Where are the electrons of Fe¹⁸⁺?

Fe¹⁸⁺ (oxygen-like iron) has 8 electrons and a fixed nucleus, with H = Σᵢ(−½∇ᵢ² − 26/rᵢ) + W (continuum, nonrelativistic, atomic units), where W sums 1/rᵢⱼ over 28 pairs. Let n count the electrons within R of the nucleus. Bound ⟨n⟩ in an exact ground state, of energy E, for R = 0.09, 0.22 and 0.33 bohr.

Bounds are rounded outwards (lower ones down, upper ones up). The gap and percentages come from the printed numbers.

The Hartree–Fock determinant 1s² 2s² 2p⁴ ³P gives E ≤ −1043.5. So for any number t, a lower bound L on H + tn gives, in the ground state, t⟨n⟩ ≥ L − E ≥ L + 1043.5. Smearing the 8 electrons to Gaussians of width s lowers their repulsion, and their difference from a screening charge (charges q shaped like exp(−r²/a²)) has a positive Coulomb energy. Dropping that square gives Onsager's inequality W ≥ Σᵢu(rᵢ) − D, with u(r) = maxₛ[Σq erf(r/√(a² + s²))/r − 1/(√(2π)s)] and D = ΣΣqq′/√(π(a² + a′²)). That leaves independent electrons, whose lowest levels we add up. At t = 0, (q, a) = (1.47, 0.057), (2.55, 0.14), (3.95, 0.27) gives D ≤ 145.81 (the unrounded sum of self-energies near 15.1, 18.5, 23.1 and cross terms near 28.0, 23.7, 37.4). At a few radii, with one term for each Gaussian and the smeared electron's self-energy last, adding the terms as rounded:

r | best s | u(r) | screened charge 26 − ru
0.05 | 0.048 | 19.3 + 18.7 + 16.1 − 8.3 = 45.8 | 23.7
0.1 | 0.066 | 13.2 + 16.3 + 15.4 − 6.0 = 38.9 | 22.1
0.2 | 0.11 | 7.2 + 11.3 + 13.2 − 3.6 = 28.1 | 20.4
0.5 | 0.26 | 2.92 + 5.02 + 7.43 − 1.53 = 13.84 | 19.1

Lower bounds on the filled levels of −½∇² − 26/r + u are 1s² −293.50, 2s² −58.15, 2p⁴ −55.26, so E ≥ −924.34 − 145.81 ≥ −1070.2. That gap, 26.7 or 2.6% of the upper bound's size, gets divided by t, so t can't be small, while a large t distorts the atom.

The term tn is a barrier of radius R for t > 0, which bounds the count from below, and a well for t < 0, which bounds it from above. The screening is refitted each time. The table has the best t of a round series, and, if that gives information, a smaller and a larger one.

R | t | L | count
0.09 | 70 | −934.8 | ≥ 1.55
0.09 | 150 | −795.6 | ≥ 1.65
0.09 | 300 | −623.1 | ≥ 1.40
0.09 | −50 | −1175.3 | ≤ 2.64
0.09 | −100 | −1292.4 | ≤ 2.49
0.09 | −200 | −1582.9 | ≤ 2.70
0.22 | 15 | −998.1 | ≥ 3.02
0.22 | 30 | −934.8 | ≥ 3.62
0.22 | 70 | −802.9 | ≥ 3.43
0.22 | −20 | −1179.6 | ≤ 6.81
0.22 | −50 | −1372.9 | ≤ 6.59
0.22 | −100 | −1724.8 | ≤ 6.82
0.33 | 15 | −967.9 | ≥ 5.04
0.33 | 30 | −877.3 | ≥ 5.54
0.33 | 70 | −724.5 | ≥ 4.55
0.33 | −50 | −1442.5 | ≤ 7.98
0.33 | −100 | −1830.9 | ≤ 7.88
0.33 | −200 | −2620.6 | ≤ 7.89

For the barrier of height 30 and radius 0.22, (q, a) = (1.58, 0.061), (2.25, 0.17), (4.15, 0.33) gives D ≤ 121.67 and, per electron, the lower bounds 1s² −269.26, 2s² −50.17, 2p⁴ −43.55, so H + tn ≥ −813.06 − 121.67 ≥ −934.8. Hence ⟨n⟩ ≥ (−934.8 + 1043.5)/30 ≥ 3.62. Keeping the screening of t = 0 would give only 3.55.

For the well of depth 50 and radius 0.22, (q, a) = (1.25, 0.054), (3.25, 0.12), (3.46, 0.2) gives D ≤ 183.34 and, per electron, the lower bounds 1s² −335.51, 2p⁶ −86.42, so H + tn ≥ −1189.54 − 183.34 ≥ −1372.9. Hence ⟨n⟩ ≤ (−1372.9 + 1043.5)/(−50) ≤ 6.59. Keeping the screening of t = 0 would give only 6.67.

Taking the best rows, and that the count lies between 0 and 8:

R | subshells with ⟨r⟩ < R | determinant's count | certified count | enclosed charge 26 − ⟨n⟩
0.09 | 1s | 2.00 | 1.65 to 2.49 | 23.51 to 24.35
0.22 | 1s | 4.97 | 3.62 to 6.59 | 19.41 to 22.38
0.33 | 1s 2s 2p | 6.98 | 5.54 to 7.88 | 18.12 to 20.46

The intervals span 42%, 60% and 34% of the determinant's counts. On average at most 2.46 electrons lie beyond 0.33 bohr, and at least 0.12 do.